N–D stretches of 3-aminoisoxazole, deuterated, with 4 quanta

In 3-aminoisoxazole (SMILES Nc1ccon1), take 2 N–D bonds that share their N atom (with D in place of H), namely those of the ND₂ group, and no other motion. With Δrᵢ a bond's extension and Morse parameters a = (2.14, 2.13) Å⁻¹, let xᵢ = aᵢΔrᵢ ∈ ℝ, pᵢ = −i∂/∂xᵢ and yᵢ = 1 − exp(−xᵢ). Masses, angles and B3LYP/def2-SVP force constants, rounded, give in cm⁻¹

H = 43.8p₁² + 43.4p₂² − 4.29p₁p₂ + 40400(y₁² + y₂²) − 260y₁y₂.

With eigenvalues E₀ ≤ E₁ ≤ … counted by multiplicity, enclose the cluster E₁₀ to E₁₄, in which the bonds share 4 quanta. All claims are about this model, not about experiment.

Bounds, including derived ones and the highest Ritz value, are rounded outwards (lower ones down, upper ones up), and the fraction paid for each cross term is rounded up. Percentages come from the printed numbers.

Uncoupled, the Morse levels are 2660.466(v + ½) − 43.8(v + ½)² for bond 1 and 2648.290(v + ½) − 43.4(v + ½)² for bond 2. In products of those states the cluster's diagonal energies are 12397.8 for |40⟩; 12648.4 for |31⟩; 12725.1 for |22⟩; 12628.0 for |13⟩; 12357.1 for |04⟩. Moving one quantum gives elements such as ⟨40|H|31⟩ = −121.9 and ⟨31|H|22⟩ = −149.6; for harmonic bonds 1 and 2 with a single quantum it would be −2.145·30.44 − 130/30.44 = −69.6, where 30.44 is the geometric mean of √(40400/43.8) and √(40400/43.4). The eigenvalues of this block are the usual local-mode estimate, and are not bounds.

To count levels, pay for each cross term out of its two squares (2|ab| ≤ a² + b²). That leaves 0.95 of the pᵢ² terms and 0.996 of the yᵢ² terms, so H is at least a sum of Morse oscillators with levels 2587.910(v + ½) − 41.61(v + ½)² for bond 1 and 2576.066(v + ½) − 41.23(v + ½)² for bond 2. It gives E₁₀ ≥ 12040.9, which is 252 too low. But it has just 15 states with at most 4 quanta, and the lowest of the others, |05⟩, proves E₁₅ ≥ 14204.7.

That is 1297 above the highest Ritz value in those 15 products, 12907.66, so Temple's inequality, with that Ritz vector's variance, gives E₁₄ ≥ 12888.32. For the other levels it would divide by spacings inside the cluster. Lehmann's method needs only the outer gap: if (H − λ)(H − 14204.7) is negative on a j-dimensional space, then E_(15−j) > λ. The table gives the distance between Lehmann's and Ritz's bounds before rounding (but with their floating-point margins), for three levels and for the widest in the cluster, which is also given relative to the cluster's spread of 609.

quanta in the basis | functions | E₀ | E₁₀ | E₁₄ | widest | widest/spread | time
≤ 4 | 15 | 7.2×10⁻⁵ | 10 | 19 | 19 | 3.1% | 20 ms
≤ 6 | 28 | 1.1×10⁻⁶ | 1.9 | 0.66 | 2.4 | 0.39% | 30 ms
≤ 8 | 45 | 3.9×10⁻⁷ | 0.022 | 0.018 | 0.026 | 0.0043% | 30 ms
≤ 10 | 66 | 4.6×10⁻⁷ | 0.00054 | 0.00047 | 0.00079 | 0.00013% | 40 ms

The best enclosures are 2631.82109 ≤ E₀ ≤ 2631.82110 and the following. The last column is the Ritz state's weight on products with all quanta in one bond, uncertified.

level | enclosure | block's eigenvalue | which is | weight
E₁₀ | [12293.0571, 12293.0578] | 12296.16 | too high | 0.75
E₁₁ | [12336.0019, 12336.0027] | 12339.27 | too high | 0.81
E₁₂ | [12519.6091, 12519.6100] | 12523.76 | too high | 0.28
E₁₃ | [12687.9213, 12687.9222] | 12691.92 | too high | 0.13
E₁₄ | [12901.9888, 12901.9894] | 12905.37 | too high | 0.02

The same calculation encloses the lower clusters. The lowest 2 levels of a cluster span [132.85, 132.86] with 1 quantum, [97.518, 97.519] with 2, [62.635, 62.636] with 3 and [42.944, 42.946] with 4. So for these N–D bonds the span provably shrinks from 1 to 4 quanta.

Gaps and ratios use the printed bounds unless stated. Intermediate decimals and uncertified values are each rounded from full precision.